Half molecule, half atom: a lower bound for masses 1, 1/2 and 1/4 and charges −1, −1 and 1

In the 3D continuum (ħ = 1), three particles with masses 1, 1/2 and 1/4 and charges −1, −1 and 1 have
H = p₁²/2 + p₂² + 2p₃² + 1/r₁₂ − 1/r₁₃ − 1/r₂₃.
E is the bottom of the spectrum at zero total momentum.

Final and intermediate bounds are rounded outwards (lower ones down, upper ones up), with their coefficients and those of P rounded in the safe direction. Gaps come from the printed bounds.

1. The split. H is the sum of a molecule with 1 and 2 fixed and an atom with 3 fixed, so E is at least the sum of their lowest energies:
H′ = 2p₃² + 0.78(1.05/r₁₂ − 1/r₁₃ − 1/r₂₃),
H″ = p₁²/2 + p₂² + 0.181/r₁₂ − 0.22/r₁₃ − 0.22/r₂₃.
By scaling, H′ is at least (1/4)·0.78² times the least value of ε + 1.05/R, where ε is the lowest level of h = −∇²/2 − 1/r₁ − 1/r₂ with centres R apart.

2. The molecule at a few distances. Put ξ = (r₁ + r₂)/R, η = (r₂ − r₁)/R, x = η² and ψ = (ξ + c)^σ·e^(−pξ)P(x), with σ = 2R/(2p) − 1. Then hψ/ψ + 2p²/R² = (GP/P − f)/(2r₁r₂), where y = 1/(ξ + c),
f = σ[2pc + σ + 1 − 2(p(c² − 1) + cσ)y + (σ − 1)(c² − 1)y²] and GP = (1 − x)(p²P − 2P′ − 4xP″) + 4xP′.
By Barta's inequality, P > 0 and GP ≥ P·max f prove that h is at least −2p²/R². P comes from the power series, and a polynomial is nonnegative on [0, 1] if its coefficients' running sums are.
R = 1.2, p = 0.997: σ = 2.4/1.994 − 1 ≈ 0.20361, and c = 0.92 gives f ≤ 0.6186 − 0.0139y + 0.0250y² ≤ 0.6186 for 0 < y ≤ 1/1.92. P = 1 + 0.187x has GP − 0.6186P = 0.001409 + 0.198192483x − 0.185879683x² ≥ 0. So R²ε ≥ −1.988018.
R = 2.4, p = 1.72: σ = 4.8/3.44 − 1 ≈ 0.39535, and c = 0.9 gives f ≤ 1.776 − 0.022y + 0.046y² ≤ 1.778 for 0 < y ≤ 1/1.9. P = 1 + 0.59x + 0.1x² has GP − 1.778P = 0.0004 + 0.078036x + 0.372584x² − 0.29584x³ ≥ 0. So R²ε ≥ −5.9168.
R = 4.3, p = 2.68: σ = 8.6/5.36 − 1 ≈ 0.60448, and c = 0.9 gives f ≤ 3.886 − 0.042y + 0.046y² ≤ 3.886 for 0 < y ≤ 1/1.9. P = 1 + 1.64x + 0.67x² + 0.12x³ has GP − 3.886P = 0.0164 + 0.023696x + 0.229452x² + 0.62336x³ − 0.861888x⁴ ≥ 0. So R²ε ≥ −14.3648.
R = 8.4, p = 4.72: σ = 16.8/9.44 − 1 ≈ 0.77966, and c = 0.9 gives f ≤ 8.012 + 0.305y + 0.033y² ≤ 8.182 for 0 < y ≤ 1/1.9. P = 1 + 7.04x + 9.93x² + 6.05x³ + 2.11x⁴ has GP − 8.182P = 0.0164 + 0.040256x + 0.237316x² − 0.001292x³ + 46.879084x⁴ − 47.007424x⁵ ≥ 0. So R²ε ≥ −44.5568.

3. Between them. R²ε is concave, since in units of R the operator R²h is linear in R. So it lies above its chords, and for U = ε + 1.05/R:
R ≤ 0.75: the united atom gives R²ε ≥ −2R², and U ≥ −0.6.
0.75 to 1.2: R²ε ≥ 0.313 − 1.918R, so U ≥ 0.313/R² − 0.868/R ≥ −0.601, with the minimum at R = 0.75.
1.2 to 2.4: R²ε ≥ 1.940 − 3.274R, so U ≥ 1.940/R² − 2.224/R ≥ −0.638, with the minimum at R ≈ 1.74.
2.4 to 4.3: R²ε ≥ 4.756 − 4.447R, so U ≥ 4.756/R² − 3.397/R ≥ −0.607, with the minimum at R ≈ 2.80.
4.3 to 8.4: R²ε ≥ 17.300 − 7.364R, so U ≥ 17.300/R² − 6.314/R ≥ −0.577, with the minimum at R ≈ 5.48.
R ≥ 8.4: ε rises with R (Lieb and Simon), so U ≥ −44.5568/8.4² ≥ −0.632.
So H′ ≥ −(1/4)·0.78²·0.638 ≥ −0.0971.

4. The atom. Without 0.181/r₁₂ the ground state is exp(−0.22r₁₃ − 0.11r₂₃), at −0.0242 − 0.0121 = −0.0363, and the next level is 0.009075 higher. The bare ground state has ⟨r₁₂⟩ = 3/0.44 + 3/0.22 − (3·0.22² + 7·0.22·0.11 + 3·0.11²)/(2·0.33³) ≤ 15.58, so by Cauchy–Schwarz 0.181/r₁₂ is at least 0.181/15.58 times its projector. That lifts this one state and leaves the next level where it is.
H″ ≥ −0.0363 + min(0.181/15.58, 0.009075) ≥ −0.0273. Together, E ≥ −0.0971 − 0.0273 = −0.1244.

5. Bazley's bound on the whole of H. With p₃² dropped, the bare state exp(−r₁₃ − r₂₃/2) has ⟨r₁₂⟩ = 185/54, and the same projection gives E ≥ −3/4 + min(1/(185/54), 3/16) = −0.5625.

6. A trial state. Any state's mean energy bounds E from above. Put r₁₂ = x + y, r₁₃ = x + z, r₂₃ = y + z, with volume r₁₂r₁₃r₂₃ dx dy dz. For the weight exp(−αx − βy − γz), let Π = αβγ. In units of 1/Π³, the overlap (the integral of 1) is 2(α + β + γ)(αβ + αγ + βγ) − 4Π, and the integral of 1/r₁₂ is 2α²β² + (α + β + γ)Π. By parts, ψ = e^(−F) has ⟨p²⟩ = ⟨∇²F⟩/2. Take ψ = exp(−r₁₂/2 − 13r₁₃/2).
ψ² has (α, β, γ) = (14, 1, 13), Π = 182 and overlap 2·28·209 − 4·182 = 10976. 1/r₁₂ gives 2·14² + 5096 = 5488, 1/r₁₃ gives 2·182² + 5096 = 71344 and 1/r₂₃ gives 2·13² + 5096 = 5434.
Then p₁² gives (1/2)·5488 + (13/2)·71344 = 466480, p₂² gives (1/2)·5488 = 2744 and p₃² gives (13/2)·71344 = 463736. The kinetic energy is (1/2)·466480 + 2744 + 2·463736 = 1163456 and the net attraction is −5488 + 71344 + 5434 = 71290.
Multiplying the exponents by λ gives ⟨H⟩ ≤ 106λ² − 6.495λ. At λ ≈ 0.03064, E ≤ −6.495²/(4·106) ≤ −0.0994. That fails to prove binding: an atom with the other particle far away does better, E ≤ −0.1.

Result: −0.1244 ≤ E ≤ −0.1. Relative to the separate atom's binding, 0.1, the gaps are 24.4% (molecule plus atom) and 462.5% (Bazley).

Second case. Three particles with masses 1, 1/2 and 1/4 and charges −1, −1 and 5/4 have
H = p₁²/2 + p₂² + 2p₃² + 1/r₁₂ − 5/(4r₁₃) − 5/(4r₂₃).

1. The split.
H′ = 2p₃² + 0.975(1/r₁₂ − 1/r₁₃ − 1/r₂₃),
H″ = p₁²/2 + p₂² + 1/(40r₁₂) − 0.275/r₁₃ − 0.275/r₂₃.
By scaling, H′ is at least (1/4)·0.975² times the least value of ε + 1/R, where ε is the lowest level of h = −∇²/2 − 1/r₁ − 1/r₂ with centres R apart.

2. The molecule at a few distances.
R = 1.6, p = 1.25: σ = 3.2/2.5 − 1 = 0.28, and c = 0.9 gives f ≤ 0.989 − 0.008y + 0.039y² ≤ 0.996 for 0 < y ≤ 1/1.9. P = 1 + 0.283x + 0.024x² has GP − 0.996P = 0.0005 + 0.0078195x + 0.0514085x² − 0.0375x³ ≥ 0. So R²ε ≥ −3.125.
R = 3.6, p = 2.35: σ = 7.2/4.7 − 1 ≈ 0.53191, and c = 0.9 gives f ≤ 3.065 − 0.034y + 0.048y² ≤ 3.065 for 0 < y ≤ 1/1.9. P = 1 + 1.22x + 0.4x² has GP − 3.065P = 0.0175 − 0.00435x + 2.24555x² − 2.209x³ ≥ 0. So R²ε ≥ −11.045.
R = 8, p = 4.51: σ = 16/9.02 − 1 ≈ 0.77384, and c = 0.9 gives f ≤ 7.655 + 0.249y + 0.034y² ≤ 7.796 for 0 < y ≤ 1/1.9. P = 1 + 6.272x + 7.997x² + 4.422x³ + 1.402x⁴ has GP − 7.796P = 0.0001 + 0.0044952x + 0.0220605x² + 0.0222305x³ + 28.586906x⁴ − 28.5168202x⁵ ≥ 0. So R²ε ≥ −40.6802.

3. Between them. R²ε is concave, since in units of R the operator R²h is linear in R. So it lies above its chords, and for U = ε + 1/R:
R ≤ 0.73: the united atom gives R²ε ≥ −2R², and U ≥ −0.631.
0.73 to 1.6: R²ε ≥ 0.662 − 2.367R, so U ≥ 0.662/R² − 1.367/R ≥ −0.706, with the minimum at R ≈ 0.969.
1.6 to 3.6: R²ε ≥ 3.211 − 3.96R, so U ≥ 3.211/R² − 2.96/R ≥ −0.683, with the minimum at R ≈ 2.17.
3.6 to 8: R²ε ≥ 13.204 − 6.736R, so U ≥ 13.204/R² − 5.736/R ≥ −0.623, with the minimum at R ≈ 4.60.
R ≥ 8: ε rises with R (Lieb and Simon), so U ≥ −40.6802/8² ≥ −0.636.
So H′ ≥ −(1/4)·0.975²·0.706 ≥ −0.1678.

4. The atom. Without 1/(40r₁₂) the ground state is exp(−0.275r₁₃ − 0.1375r₂₃), at −0.0378125 − 121/6400 = −363/6400, and the next level is 363/25600 higher. The bare ground state has ⟨r₁₂⟩ = 3/0.55 + 3/0.275 − (3·0.275² + 7·0.275·0.1375 + 3·0.1375²)/(2·0.4125³) ≤ 12.46, so by Cauchy–Schwarz 1/(40r₁₂) is at least 0.025/12.46 times its projector.
H″ ≥ −363/6400 + min(0.025/12.46, 363/25600) ≥ −0.0548. Together, E ≥ −0.1678 − 0.0548 = −0.2226.

5. Bazley's bound on the whole of H. With p₃² dropped, the bare state exp(−5r₁₃/4 − 5r₂₃/8) has ⟨r₁₂⟩ = 74/27, and the same projection gives E ≥ −75/64 + min(1/(74/27), 75/256) = −225/256 ≥ −0.8790.

6. A trial state. Take ψ = exp(−r₁₂/2 − 4r₁₃ − 3r₂₃/2).
ψ² has (α, β, γ) = (9, 4, 11), Π = 396 and overlap 2·24·179 − 4·396 = 7008. 1/r₁₂ gives 2·36² + 9504 = 12096, 1/r₁₃ gives 2·99² + 9504 = 29106 and 1/r₂₃ gives 2·44² + 9504 = 13376.
Then p₁² gives (1/2)·12096 + 4·29106 = 122472, p₂² gives (1/2)·12096 + (3/2)·13376 = 26112 and p₃² gives 4·29106 + (3/2)·13376 = 136488. The kinetic energy is (1/2)·122472 + 26112 + 2·136488 = 360324 and the net attraction is −12096 + (5/4)·29106 + (5/4)·13376 = 82013/2.
Multiplying the exponents by λ gives ⟨H⟩ ≤ 51.417λ² − 5.8513λ. At λ ≈ 0.05690, E ≤ −5.8513²/(4·51.417) ≤ −0.1664.

Result: −0.2226 ≤ E ≤ −0.1664. Relative to the trial state's total binding, 0.1664, the gaps are 33.8% (molecule plus atom) and 428% (Bazley). A large basis gives −0.1773 (uncertified), 0.0453 above the lower bound and 0.0109 below the upper.